Free energy of a mixed-spin Heisenberg cluster on a bipyramid over a 3-gon

Quantum spins a, e of size 2 and b, c, d of size 1 have H = ΣJ S·S′ = a·b + a·c + a·d + b·e + c·e + d·e + 3 (b·c + b·d + c·d). With ħ and Boltzmann's constant 1, bound F = −T ln Z at T = 5.

Bounds are rounded outwards (lower ones down, upper ones up), and the gaps between them come from the printed numbers.

There are 5² × 3³ = 675 states. With X = S(S + 1) = 6 and 2, the means mₙ of Hⁿ over them are m₁ = 0, m₂ = ΣJ²XX′/3 = (6×2×6 + 3×9×2²)/3 = 60 and, with seven triangles, abc, abd, acd, bcd, bce, bde and cde, m₃ = (2/3)ΣΠ(JX) − ΣJ³XX′/6 = (2/3)(6×72 + 216) − 396/6 = 366. Exact integer traces give the next ones as 10696, 147246, 9478880/3, 170014082/3.

Adding angular momenta, b·(a + e) ≥ −5, c·(a + e) ≥ −5, d·(a + e) ≥ −5 and 3 (b·c + b·d + c·d) ≥ −9, so H ≥ −24. Parallel spins give the ceiling 21.

Z/675 is the mean over the spectrum of φ(x) = exp(−(1/5)x), whose derivatives alternate in sign. A Gauss, Radau or Lobatto rule replaces the spectrum by a few weighted nodes with the same first K moments. It fixes none, one or both of those two ends as nodes, and the others are the roots of an orthogonal polynomial. By Hermite's remainder it overestimates Z if it has a node at −24, and otherwise underestimates it.
K = 2: Radau gives (5/53) φ(−24) + (48/53) φ(5/2) ≈ 11.463 + 0.549, so F ≥ −45.004.
   Radau gives (147/167) φ(−20/7) + (20/167) φ(21) ≈ 1.5587 + 0.0018, so F ≤ −34.798.
K = 3: Lobatto gives (281/8425) φ(−24) + 0.8772 φ(−91/74) + (736/8225) φ(21) ≈ 4.053 + 1.122 + 0.001, so F ≥ −40.794.
   Gauss, from the roots of 10x² − 61x − 600, gives 0.68319 φ(−5.2748) + 0.3168 φ(11.37) ≈ 1.9620 + 0.0326, so F ≤ −36.025.
K = 4: Radau, from the roots of 3312x² − 29930x − 174403, gives 0.0099187 φ(−24) + 0.74278 φ(−4.0299) + 0.2473 φ(13.07) ≈ 1.2052 + 1.6630 + 0.0181, so F ≥ −37.874.
   Radau, from the roots of 2529x² + 1595x − 103106, gives 0.52962 φ(−6.7082) + 0.4239 φ(6.078) + 0.04651 φ(21) ≈ 2.0260 + 0.1257 + 0.0007, so F ≤ −36.406.
K = 5: Lobatto, from the roots of x² − 1.565x − 43.47, gives 0.002925 φ(−24) + 0.59368 φ(−5.8570) + 0.3626 φ(7.422) + 0.04076 φ(21) ≈ 0.3554 + 1.9155 + 0.0822 + 0.0006, so F ≥ −36.854.
   Gauss, from the roots of x³ − 12.345x² − 102.96x + 374.72, gives 0.4209 φ(−7.620) + 0.47065 φ(2.878) + 0.10844 φ(17.09) ≈ 1.9322 + 0.2647 + 0.0036, so F ≤ −36.516.
K = 6: Radau, from the roots of x³ − 15.189x² − 77.260x + 524.48, gives 0.001034 φ(−24) + 0.48625 φ(−6.9214) + 0.4235 φ(4.240) + 0.08923 φ(17.87) ≈ 0.1256 + 1.9411 + 0.1814 + 0.0025, so F ≥ −36.630.
   Radau, from the roots of x³ − 2.66636x² − 96.8556x − 19.8861, gives 0.312927 φ(−8.47945) + 0.4710 φ(−0.2066) + 0.1852 φ(11.35) + 0.03086 φ(21) ≈ 1.7059 + 0.4909 + 0.0191 + 0.0005, so F ≤ −36.552.

Twenty traces took 0.1 s. Gaps are relative to −T ln 675 − F, which is 3.99 at the last row's midpoint, and K = 11 is skipped.
K | F ≥ | F ≤ | gap
6 | −36.630 | −36.552 | 2.0%
7 | −36.572 | −36.559 | 0.33%
8 | −36.5634 | −36.5610 | 0.060%
9 | −36.56155 | −36.56127 | 0.0070%
10 | −36.561368 | −36.561320 | 0.0012%
12 | −36.56132698 | −36.56132632 | 1.7×10⁻⁵%
For the lower bound at K = 6, the bond-by-bond floor −36 gives −36.756, and the floor −11.01 from a certified diagonalization gives −36.572.

The susceptibility has χT = tr M²e^(−H/T)/Z, with M = ΣSᶻ. The same rules bound that trace, on the spectrum weighted by M², and it is divided by the opposite bound on Z. The mean of M² over all states is ΣX/3 = 6, that of M²H is (2/9)ΣJXX′ = 24, and higher powers of H give 1660/3, 7188, 1285532/9, 7586524/3. With K = 12:
T | F ≥ | F ≤ | χT ≥ | χT ≤
20 | −131.645 | −131.644 | 5.022 | 5.023
10 | −67.575 | −67.574 | 4.398 | 4.399
5 | −36.562 | −36.561 | 3.737 | 3.738
5/2 | −22.113 | −22.111 | 3.300 | 3.303
5/4 | −16.17 | −15.73 | 2.30 | 5.73